When do the charges 1 and −4 bind the state (1,1,1)?

An electron in ℝ³ has H = −½Δ − 1/r_A + 4/r_B in atomic units, with A and B fixed R apart. In ξ = (r_A+r_B)/R and η = (r_B−r_A)/R, that state has axial angular momentum m = 1, one node in ξ and one node in η. We enclose the critical distance R* beyond which its energy E is negative.

Bounds are rounded outwards (lower ones down, upper ones up). Gaps and percentages come from the printed bounds, and the last table's shares are rounded down.

Far apart it is A's n = 4 parabolic state with n₁ = 1 and n₂ = 1, and E ≈ −1/32 + 4/R, whose first two terms cancel at R = 128. By scaling, a level once bound stays so as R grows. At zero energy, 2r_Ar_B·H splits into X = −∂(ξ²−1)∂ + 1/(ξ²−1) + 3Rξ and Y = −∂(1−η²)∂ + 1/(1−η²) − 5Rη. The state is bound exactly when X's second eigenvalue α and Y's second β have α + β < 0.
Put κ² = 6R and x = κ(ξ−1). Expand in Laguerre functions, f = √x e^(−x/2) Σ cₖLₖ⁽¹⁾(x), whose squared norms go as the binomials C(k+1,1). X is the diagonal κ(2k+2) + κ²/2 + ¼, plus D†D with D = x d/dx + ½, minus 0.5κ/(x+2κ). D†D is a sum of squares, Σ ¼C(k+1,1)[k·cₖ₋₁ − (k+2)cₖ₊₁]². The last term is −1/4 plus more squares, since f²x/(x+2κ) is the minimum of (f−d)² + xd²/(2κ) over a second series d with coefficients dₖ. On series Σ (2l+1)uₗPₗ⁽¹⁾(η) of associated Legendre functions, Y has the form Σ C(l+1,2)[(2l+1)(l²+l−5R)uₗ² + 5R(l+2)(uₗ−uₗ₊₁)²]. Dropping squares lowers every eigenvalue, setting coefficients to zero raises it, and the negative pivots of Gaussian elimination count a form's negative eigenvalues. Forms are shown rounded, but their pivots come from the exact ones.

Take κ = 25, so R = 625/6, and drop the squares that reach k ≥ 3 or l ≥ 13. X − 410 leaves a tail ≥ 102 and
−47.5c₀² + 5c₁² + 157.5c₂² + 0.25(2c₁)² + 0.5(c₀ − 3c₂)² + 0.25(c₀ − d₀)² + 0.5(c₁ − d₁)² + 0.75(c₂ − d₂)² + 0.01(d₀ − d₁)² + 0.03(d₁ − d₂)²,
with the pivots 0.260 (d₀), −47.0 (c₀), 0.540 (d₁), 6.04 (c₁), 0.778 (d₂), 162 (c₂), so α ≥ 410. Y + 410 leaves a tail ≥ 71.1 and this matrix:
l | diagonal | to l+1 | pivot
1 | 1236 | −1563 | 1236
2 | 6240 | −6250 | 4265
3 | 17724 | −15625 | 8565
4 | 38700 | −31250 | 10194
5 | 72600 | −54688 | −23195
6 | 123396 | −87500 | 252333
7 | 195720 | −131250 | 165378
8 | 294984 | −187500 | 190819
9 | 427500 | −257813 | 243262
10 | 600600 | −343750 | 327366
11 | 822756 | −446875 | 461802
12 | 534950 | – | 102520
With one negative pivot, β ≥ −410, so R* ≥ 625/6.

Take κ = 29, so R = 841/6, and zero the coefficients with k ≥ 3 or l ≥ 13. X − 540 leaves the form
−61.5c₀² − 7c₁² + 163.5c₂² + 0.25(2c₁)² + 0.5(c₀ − 3c₂)² + 0.75(2c₁)² + (3c₂)² + 0.25(c₀ − d₀)² + 0.5(c₁ − d₁)² + 0.75(c₂ − d₂)² + 0.008621(d₀ − d₁)² + 0.02586(d₁ − d₂)² + 0.05172d₂²,
with the pivots 0.259 (d₀), −61.0 (c₀), 0.534 (d₁), −2.97 (c₁), 0.827 (d₂), 177 (c₂), so α < 540. Y + 540 leaves this matrix:
l | diagonal | to l+1 | pivot
1 | 1626 | −2103 | 1626
2 | 8190 | −8410 | 5471
3 | 23184 | −21025 | 10257
4 | 50400 | −42050 | 7303
5 | 94050 | −73588 | −148080
6 | 158886 | −117740 | 195455
7 | 250320 | −176610 | 179395
8 | 374544 | −252300 | 200675
9 | 538650 | −346913 | 221445
10 | 750750 | −462550 | 207281
11 | 1020096 | −601315 | −12088
12 | 1357200 | – | 3.13×10⁷
With 2 negative pivots, β < −540, so R* < 841/6.

With R tuned, longer cuts close in on R*:
Laguerre terms | Legendre terms | R* ≥ | R* < | gap/R* | time
3 | 3 | 42.0 | none | – | 7 ms
3 | 6 | 68.9 | none | – | 8 ms
3 | 9 | 102 | 189 | 69% | 9 ms
3 | 12 | 114 | 132 | 14% | 10 ms
3 | 15 | 123.8 | 126.2 | 1.9% | 10 ms
4 | 18 | 125.918 | 125.931 | 0.010% | 10 ms
4 | 21 | 125.9258 | 125.9277 | 0.0015% | 10 ms
6 | 21 | 125.927531 | 125.927572 | 3.3×10⁻⁵% | 20 ms
The estimate 128 was 1.6% too large.

Past 126, separation at E < 0 encloses the energy:
R | E | share of −1/32, at least | large-R series
140 | [−0.00474, −0.00303] | 9.6% | −0.00268
160 | [−0.00648, −0.00647] | 20% | −0.00625
200 | [−0.0114, −0.0113] | 36% | −0.0113
250 | [−0.0153, −0.0152] | 48% | −0.0153
380 | [−0.0208, −0.0207] | 66% | −0.0207
630 | [−0.0250, −0.0249] | 79% | −0.0249